The one-dimensional exponential model of [He–Li–H]³⁺

Three electrons on a continuous line repel by w(r) = exp(−r/2), in atomic units. Fixed nuclei of charges 2, 3 and 1 at x = −2, −0.5 and 2 attract each with v(x) = −2 exp(−|x + 2|/2) − 3 exp(−|x + 0.5|/2) − exp(−|x − 2|/2). E is the lowest doublet. Nuclear repulsion is not included.

Bounds, including those on v, orbital energies and Onsager's cost, are rounded outwards (lower ones down, upper ones up). Gaps and the percentage recovered come from the printed numbers.

Cutting the line at ±8 with Neumann conditions can only lower E, and v ≥ −0.177 outside. With one, two or three electrons out there, their repulsion dropped and the rest bounded as below, the energy is at least −6.176 − 0.177 = −6.353, −3.424 − 2 × 0.177 = −3.778 or −3 × 0.177 = −0.531. So a lower bound for |x| < 8 holds on the whole line, up to −6.353.

At the nuclei, v(−2) = −2 − 3 exp(−0.75) − exp(−2) = −3.552, v(−0.5) = −2 exp(−0.75) − 3 − exp(−1.25) = −4.231 and v(2) = −2 exp(−2) − 3 exp(−1.25) − 1 = −2.130. Inside the cuts, orbitals 1 to 5 have energies of at least −3.424, −2.518, −1.842, −1.295, −0.852. Dropping w gives E ≥ −2 × 3.424 − 2.518 = −9.366.

Onsager: w is positive definite, so the three electrons with countercharges 0.9, 1.3 and 0.4 at −2, −0.5 and 2 have energy ≥ 0, self-terms included. In place of their repulsion, v becomes −1.1 exp(−|x + 2|/2) − 1.7 exp(−|x + 0.5|/2) − 0.6 exp(−|x − 2|/2), at a cost of ½(3 + 0.9² + 1.3² + 0.4²)w(0) + 1.17w(1.5) + 0.52w(2.5) + 0.36w(4) ≤ 3.581. The new levels inside the cuts give E ≥ −2 × 1.846 − 1.218 − 3.581 = −8.491, recovering 54% of w's effect (about 1.62).

A preliminary trial state gives E ≤ −7.74. Bazley's inequality w ≥ P[P(w + c)⁻¹P]⁻¹P − c holds for any projection P and shift c > 0. If P keeps the orbital products with energy under the cutoff −7.74 + 3c, all others stay at or above −7.74, and a finite matrix gives the bound. Projected singly, the pairs in the orbitals (1,1,2), even or odd under exchange, would trade means for harmonic means:
pair | number | ⟨w⟩ | 1/⟨1/(w + 0.15)⟩ − 0.15
(1,1) even | 1 | 0.691 | 0.640
(1,2) odd | 1.5 | 0.555 − 0.107 ≈ 0.448 | 0.407
(1,2) even | 0.5 | 0.555 + 0.107 ≈ 0.662 | 0.601
First order is about −9.366 + 0.691 + 1.5 × 0.448 + 0.5 × 0.662 ≈ −7.672. The cutoff −7.29 keeps eight doublets and gives −7.776. The best trial state's main configurations in the first eight orbitals have these uncertified weights.
orbitals | energy | in that matrix's lowest state | in the best trial state
(1,1,2) | −2 × 3.424 − 2.518 = −9.366 | 0.9397 | 0.9280
(1,1,4) | −2 × 3.424 − 1.295 = −8.143 | 0.0267 | 0.0296
(1,2,3) | −3.424 − 2.518 − 1.842 = −7.784 | 0.0223 | 0.0271
(1,1,3) | −2 × 3.424 − 1.842 = −8.690 | 0.0107 | 0.0127
(1,2,4) | −3.424 − 2.518 − 1.295 = −7.237 | left out | 0.0007
(1,1,5) | −2 × 3.424 − 0.852 = −7.700 | 0.0005 | 0.0006
(2,2,4) | −2 × 2.518 − 1.295 = −6.331 | left out | 0.0002
all others | – | 0.0001 | 0.0011

Rayleigh–Ritz with walls at ±8 gives upper bounds, and gaps are relative to w's effect, 1.62.
c | cutoff | Neumann states | lower | upper | gap | time
0.15 | −7.29 | 8 | −7.776 | −7.745 | 1.9% | 30 ms
0.5 | −6.24 | 23 | −7.760 | −7.748 | 0.74% | 30 ms
1 | −4.74 | 77 | −7.7534 | −7.7498 | 0.22% | 40 ms
2 | −1.74 | 389 | −7.75132 | −7.75041 | 0.056% | 0.13 s
3 | 1.26 | 1014 | −7.75092 | −7.75052 | 0.025% | 0.81 s
With fewer states, Neumann cuts at ±3 give −7.926 inside but only −8.386 outside, and walls there give −7.536. Neumann cuts at ±5 give −7.753 inside and −6.969 outside, and walls there give −7.749. Altogether −7.75092 ≤ E ≤ −7.75052.

Moving the three nuclei gives:
spacings | nuclear repulsion | that plus E
0.5, 1.5 | 6w(0.5) + 3w(1.5) + 2w(2) = 6.8257 | [−2.2642, −2.2628]
1, 2 | 6w(1) + 3w(2) + 2w(3) = 5.1891 | [−3.2364, −3.2353]
1.5, 2.5 | 6w(1.5) + 3w(2.5) + 2w(4) = 3.964384 | [−3.78654, −3.78613]
2, 3 | 6w(2) + 3w(3) + 2w(5) = 3.0408 | [−4.10976, −4.10894]
3, 4 | 6w(3) + 3w(4) + 2w(7) = 1.8052 | [−4.4372, −4.4359]
The total falls at each step outwards.